Is there a complete gap above band 7 of a hexagonal lattice with plane group p31m?

An atom in the infinite continuum has H = −∇² + V with

V = −2 [sin(2x − y) − sin(x − 2y) − sin(x + y)] − 3 [cos 2x + cos 2y + cos(2x − 2y)] − 2 [cos 3x + cos 3y + cos(3x − 3y)].

The coordinates are the phases bᵢ·r of the cell's reciprocal basis, so ∇² = ∂x² + ∂x∂y + ∂y², with energies in units of ħ²b₁²/2m. Reciprocal vectors G = (h, j) have integer entries, and |G|² = h² + hj + j². Bound Δ = min E₈(k) − max E₇(k), over the whole Brillouin zone of the primitive cell.

Bounds are rounded outwards (lower ones down, upper ones up), and squared distances are rounded up. Percentages and bounds on Δ come from the printed numbers, unless marked “before rounding” or “by slope”.

Term by term V ≥ −(2×3 + 3×3 + 2×3) = −21, and subdividing the cell proves V ≥ v = −15.1. Treated as separate oscillators (uncertified), the wells give Δ ≈ 1.1.

well at (in units of π) | per primitive cell | V | curvatures κ | quanta √(2κ) | lowest level
(0, 0) | 1 | −15.0 | 45.0, 45.0 | 9.49, 9.49 | −5.5
(0, 1.24) | 3 | −12.7 | 26.7, 42.5 | 7.31, 9.22 | −4.4
(2/3, 4/3) | 2 | −1.5 | 18.0, 18.0 | 6.00, 6.00 | 4.5

Symmetry and time reversal leave 1/12 of the zone, a triangle with corners Γ = (0, 0), M = (1/2, 0) and K = (1/3, 1/3), where |k|² ≤ 1/3. Plane waves up to a cutoff give upper bounds. On the rest H(k) ≥ d(G) = (|G| − |k|max)² − 15.1. If every d exceeds 0.9, subtracting Σ V|G⟩⟨G|V/(d − 0.9) over them (Schur) gives a lower matrix, whose levels below 0.9 are lower bounds at every k. Where a coarse search puts the edges, the two matrices give:

G² up to | waves | least d | E₇ at Γ | E₈ at M
3 | 13 | (√4 − 0.577)² − 15.1 ≈ −13.1 | ≤ 2.67, no lower bound | ≤ 2.93, no lower bound
4 | 19 | (√7 − 0.577)² − 15.1 ≈ −10.8 | ≤ 1.93, no lower bound | ≤ 2.52, no lower bound
13 | 55 | (√16 − 0.577)² − 15.1 ≈ −3.4 | ≤ −0.34, no lower bound | ≤ 1.44, no lower bound
27 | 97 | (√28 − 0.577)² − 15.1 ≈ 7.1 | [−0.685, −0.591] | [0.40, 0.92]
49 | 187 | (√52 − 0.577)² − 15.1 ≈ 28.9 | [−0.61962, −0.61883] | [0.7593, 0.7674]
81 | 301 | (√84 − 0.577)² − 15.1 ≈ 58.7 | [−0.61931, −0.61929] | [0.76212, 0.76220]

With 301 waves, the symmetry points and corners show that Δ ≤ 0.77 + 0.62 = 1.39:

k | levels for V = 0 | lower bands, roughly | E₇ | E₈
Γ | 0, 1 (×6), 3 (×6) | −6.5, −5.5, −5.4, −5.4, −0.7, −0.7 | [−0.62, −0.61] | [0.80, 0.81]
M | 1/4 (×2), 3/4 (×2), 7/4 (×4) | −6.5, −5.5, −5.5, −5.4, −0.7, −0.6 | [−0.64, −0.63] | [0.76, 0.77]
K | 1/3 (×3), 4/3 (×3), 7/3 (×6) | −6.5, −5.5, −5.5, −5.4, −0.7, −0.7 | [−0.64, −0.63] | [0.77, 0.78]

In between, use that H(k) − |k|² is affine in k. Cut the domain into six cells and freeze the seven lowest states of each centre. Their top Ritz value is at least E₇ and convex in k, so the corners prove E₇ ≤ −0.58:

corners | top Ritz value there
Γ, (1/4, 0), (1/12, 1/12) | −0.59, −0.59, −0.61
(1/12, 1/12), (1/4, 0), (1/6, 1/6) | −0.61, −0.61, −0.61
(1/6, 1/6), (1/3, 1/12), (1/4, 1/4) | −0.61, −0.62, −0.62
(1/4, 0), M, (1/6, 1/6) | −0.61, −0.58, −0.60
(1/4, 1/4), (1/3, 1/12), K | −0.62, −0.60, −0.60
(1/3, 1/12), M, K | −0.61, −0.60, −0.58

For E₈, cut the domain afresh, and in each cell add to the lower matrix a large multiple of the projector on the centre's seven lowest states. That has rank seven, so the least eigenvalue μ is still at most E₈. For any point c, μ − |k − c|² is concave in k, so its least value at the corners bounds the whole cell. With rounded entries this gives E₈ ≥ 0.71:

corners | μ there | c | squared distance to c | least difference
Γ, (1/4, 0), (1/6, 1/6) | 0.76, 0.77, 0.76 | (0.08, 0.08) | 0.02, 0.03, 0.03 | 0.73
(1/6, 1/6), (1/3, 1/12), K | 0.75, 0.76, 0.73 | (0.27, 0.27) | 0.04, 0.03, 0.02 | 0.71
(1/4, 0), (1/3, 1/12), (1/6, 1/6) | 0.78, 0.75, 0.78 | (1/3, 1/12) | 0.03, 0, 0.03 | 0.75
(1/4, 0), M, (1/3, 1/12) | 0.76, 0.73, 0.76 | (0.44, 0) | 0.04, 0.01, 0.01 | 0.72
(1/3, 1/12), (5/12, 1/6), K | 0.75, 0.76, 0.75 | (0.33, 0.21) | 0.02, 0.01, 0.02 | 0.73
(1/3, 1/12), M, (5/12, 1/6) | 0.75, 0.75, 0.76 | (0.42, 0.04) | 0.01, 0.01, 0.02 | 0.74

Conversely, E₇ ≥ −0.619303 at Γ and E₈ ≤ 0.762200 at M, so Δ ≤ 1.381503. The slack is the distance to that, as a share of its size. Now bisect the worst cell repeatedly, each half keeping its parent's bound if that is better. Here the corner values and distances aren't rounded. For comparison, the last column uses only that √(E + 15.1) has slope at most 1 in k, with at least as many cells.

cells | max E₇ ≤ | min E₈ ≥ | Δ ≥ | slack | time | Δ ≥, by slope
1 + 1 | −0.40 | 0.58 | 0.98 | 29% | 0.3 s | −4.01
6 + 6 | −0.582 | 0.722 | 1.304 | 5.6% | 2.4 s | −1.20
24 + 24 | −0.6162 | 0.7594 | 1.3756 | 0.43% | 9.5 s | 0.10
100 + 100 | −0.619291 | 0.762121 | 1.381412 | 0.0066% | 35 s | 0.75

So 1.381412 ≤ Δ ≤ 1.381503, and the gap is complete. Before rounding, the cutoff's uncertainty in the two levels behind the upper bound makes up nearly all of this interval. Discarding the cells whose bounds rule them out puts the maximum within 0.094 of Γ and the minimum within 0.073 of M, up to symmetry, so the gap is indirect. The oscillator estimate is about 0.80 times the gap.

The same proof at other depths gives:

V scaled by | max E₇ | min E₈ | Δ
0.25 | [1.80, 1.81] | [1.73, 1.74] | [−0.08, −0.06]
0.5 | [1.42, 1.43] | [1.43, 1.44] | [0.00, 0.02]
0.75 | [0.52, 0.53] | [1.35, 1.36] | [0.82, 0.84]
1 | [−0.619303, −0.619291] | [0.762121, 0.762200] | [1.381412, 1.381503]

The gap opens between 0.25 and 0.75 times this depth.